Exactly solvable pieces for the mixed-spin (1/2, 1) Heisenberg model on a bond-depleted body-centred cubic lattice, J = (1, 1/3, 1/4, 1)

Spins 1/2 (A sites) and 1 (B sites) sit on an infinite body-centred cubic lattice with 1/5 of its bonds removed. Its 3D cell has five sites (A1 to A4, B), and A2(−1,0,0) is A2 shifted by (−1,0,0) cells. Each cell's 16 bonds form four symmetry classes:
class 1, J₁ = 1: A1–A2, A1–A2(−1,0,0), A3–A4, A3–A4(1,0,0) (making chains)
class 2, J₂ = 1/3: A1–A3, A1–A4(0,−1,0), A2–A3(−1,0,−1), A2–A4(1,−1,−1) (making chains)
class 3, J₃ = 1/4: A1–A3(−1,0,0), A1–A4(1,−1,0), A2–A3(0,0,−1), A2–A4(0,−1,−1) (making chains)
class 4, J₄ = 1: A1–B(0,−1,0), A2–B, A3–B, A4–B(0,0,1) (making four-arm stars)
H = Σ J Sᵢ·Sⱼ counts each bond once, with ħ = 1. Bound the ground-state energy per site, e.

Decimal bounds are rounded outwards (lower ones down, upper ones up). Gaps and percentages come from the printed numbers.

Let cₖ be the mean of ⟨S·S⟩ over class k. The classes have 4/5, 4/5, 4/5 and 4/5 bonds per site, so e = (4/5)c₁ + (4/15)c₂ + (1/5)c₃ + (4/5)c₄. An operator inequality on a small piece, averaged over its symmetry copies, constrains c₁, c₂, c₃ and c₄ in any state. Minimizing e under such constraints gives a lower bound. A piece's sites are numbered as listed, and a sum of spins shares its letter with its quantum number.

Single bonds allow −3/4 ≤ c₁, c₂, c₃ ≤ 1/4 for spins 1/2 and 1/2 and −1 ≤ c₄ ≤ 1/2 for spins 1/2 and 1, so e ≥ −7/4, with the optimum c = (−3/4, −3/4, −3/4, −1).

Stars.
(a) On the four-arm star {B, A2, A3, A1(0,1,0), A4(0,0,−1)}, K = S₂+S₃+S₄+S₅ and T = S₁+K give S₁·K = (1/2)T(T+1) − (1/2)K(K+1) − 1, with minimum −3 at (K, T) = (2, 1) (next −2 at (1, 0), then −1 at (1, 1) and (2, 2)). Its four bonds of class 4 give 4c₄ ≥ −3, which the last optimum's −4 violates.
(b) On the four-arm star {A1, A2, A3, A2(−1,0,0), B(0,−1,0)}, K = S₂+S₃+S₄+S₅ and T = S₁+K give S₁·K = (1/2)T(T+1) − (1/2)K(K+1) − 3/8, with minimum −7/4 at (K, T) = (5/2, 2) (next −5/4 at (3/2, 1), then −3/4 at (1/2, 0)). Its bonds 1–2, 1–4 (class 1), 1–3 (class 2) and 1–5 (class 4) give 2c₁ + c₂ + c₄ ≥ −7/4, which the last optimum's −13/4 violates.
(c) The four-arm star {A1, A2, A2(−1,0,0), A3(−1,0,0), B(0,−1,0)} has the levels of (b). Its bonds 1–2, 1–3 (class 1), 1–4 (class 3) and 1–5 (class 4) give 2c₁ + c₃ + c₄ ≥ −7/4, which the last optimum's −13/4 violates.
(d) On the five-arm star {A1, A2, A3, A2(−1,0,0), A4(0,−1,0), B(0,−1,0)}, K = S₂+…+S₆ and T = S₁+K give S₁·K = (1/2)T(T+1) − (1/2)K(K+1) − 3/8, with minimum −2 at (K, T) = (3, 5/2) (next −3/2 at (2, 3/2), then −1 at (1, 1/2)). Its bonds 1–2, 1–4 (class 1), 1–3, 1–5 (class 2) and 1–6 (class 4) give 2c₁ + 2c₂ + c₄ ≥ −2, which the last optimum's −4 violates.
By (a), (b), (c) and (d), e = (1/10)(4c₄) + (2/15)(2c₁ + c₂ + c₄) + (1/5)(2c₁ + c₃ + c₄) + (1/15)(2c₁ + 2c₂ + c₄) ≥ −3/10 − 7/30 − 7/20 − 2/15 = −61/60, now at c = (−3/8, −1/4, −1/4, −3/4).

Complete multipartite pieces.
(e) On the square {A2, A3, A1, B} (opposite corners first), K = S₁+S₂, L = S₃+S₄ and T = K+L give K·L = (1/2)T(T+1) − (1/2)L(L+1) − (1/2)K(K+1), with minimum −5/2 at (K, L, T) = (1, 3/2, 1/2) (next −1 at (1, 1/2, 1/2) and (1, 3/2, 3/2)). Its bonds 1–3 (class 1), 2–3 (class 2) and 1–4, 2–4 (class 4) give c₁ + c₂ + 2c₄ ≥ −5/2, which the last optimum's −17/8 satisfies.
They gain nothing, as c = (−3/8, −1/4, −1/4, −3/4) still satisfies all 6 inequalities kept for these pieces. The others aren't listed here.

Trial states give upper bounds.
Put A2 and A3 down and A1, A4 and B up, reversing with each step along the second or third axis. Then 4 of 4, 4 of 4, 4 of 4 and 4 of 4 bonds are antiparallel, so c = (−1/4, −1/4, −1/4, −1/2) and e ≤ −43/60 < −0.7166.
On each antiparallel bond of class 1 or 4, with i up and j down, now apply exp(−2iθ SˣᵢSʸⱼ), and write s = sin θ, u = cos θ. These gates commute, and a partner of spin S shortens a site's mean spin by u^(2S). Summing 2S over a site's partners gives m = 4. With g = uᵐ⁻¹, a gated bond's ⟨S·S⟩ is multiplied by gᵢgⱼ + s(gᵢ + gⱼ), and any other's by u^(2S) for each partner that its ends don't share:
  c₁ = −(1/4)u⁶ − (1/2)su³
  c₂ = −(1/4)u⁸
  c₃ = −(1/4)u⁸
  c₄ = −(1/2)u⁶ − su³
At s = 0.23, c ≈ (−0.31838, −0.20115, −0.20115, −0.63677) and e ≤ −0.8579.

Each row keeps the pieces above it, except in the last column. Gaps run from the exact fractions above to the −0.8579 of the gated state, relative to its magnitude.
pieces added | inequalities kept for these pieces (the strongest for each left side) | e ≥ | gap | e ≥ from these and single bonds
single bonds | 8 | −1.7500 | 104% | −1.7500
stars | 37 | −1.0167 | 19% | −1.0167
complete multipartite pieces | 6 | −1.0167 | 19% | −1.2834
The last column also rests on:
  2c₁ + c₂ + c₃ + 2c₄ ≥ −3, from equal weights on the complete bipartite graph of 2 + 3 sites {A1, A3(0,−1,0), A4(0,−1,0), A4(1,−1,0), B(0,−1,0)}
  for complete multipartite pieces, e = (1/3)c₁ + (4/15)c₄ + (1/15)(c₁ + c₂ + 2c₄) + (1/5)(2c₁ + c₂ + c₃ + 2c₄) ≥ −1/4 − 4/15 − 1/6 − 3/5 = −77/60
Of the inequalities kept in all rows together, 37 aren't printed above, as no bound in the table needs them.

So −1.0167 ≤ e ≤ −0.8579. The gated state leaves slack 0.4529 in (a), 0.2753 in (b), 0.2753 in (c) and 0.3242 in (d). Multiplied by 1/10, 2/15, 1/5 and 1/15, that is 29%, 23%, 35% and 14% of the gap of 0.1588 (101% in all, owing to rounding). With e ≤ −0.8579, single bonds and the lettered inequalities force c₁ ≤ 0.111; c₂ ≥ −0.736; −0.750 ≤ c₄ ≤ −0.353.

Varying J₂ alone also uses:
  2c₁ + c₄ ≥ −3/2, from equal weights on the three-arm star {A1, A2, A2(−1,0,0), B(0,−1,0)}
  c₁ + 2c₂ + c₄ ≥ −7/4, from equal weights on the four-arm star {A1, A2, A3, A4(0,−1,0), B(0,−1,0)}
  2c₂ + c₃ + c₄ ≥ −7/4, from equal weights on the four-arm star {A1, A3, A3(−1,0,0), A4(0,−1,0), B(0,−1,0)}
  2c₁ + 2c₂ + 2c₃ + c₄ ≥ −5/2, from equal weights on the seven-arm star {A1, A2, A3, A2(−1,0,0), A3(−1,0,0), A4(0,−1,0), A4(1,−1,0), B(0,−1,0)}
The bound is then a broken line:
J₂ | optimal c | e ≥
0 to 1 | (−3/8, −1/4, −1/4, −3/4) | −19/20 − (1/5)J₂
1 to 2 | (−1/4, −3/8, −1/4, −3/4) | −17/20 − (3/10)J₂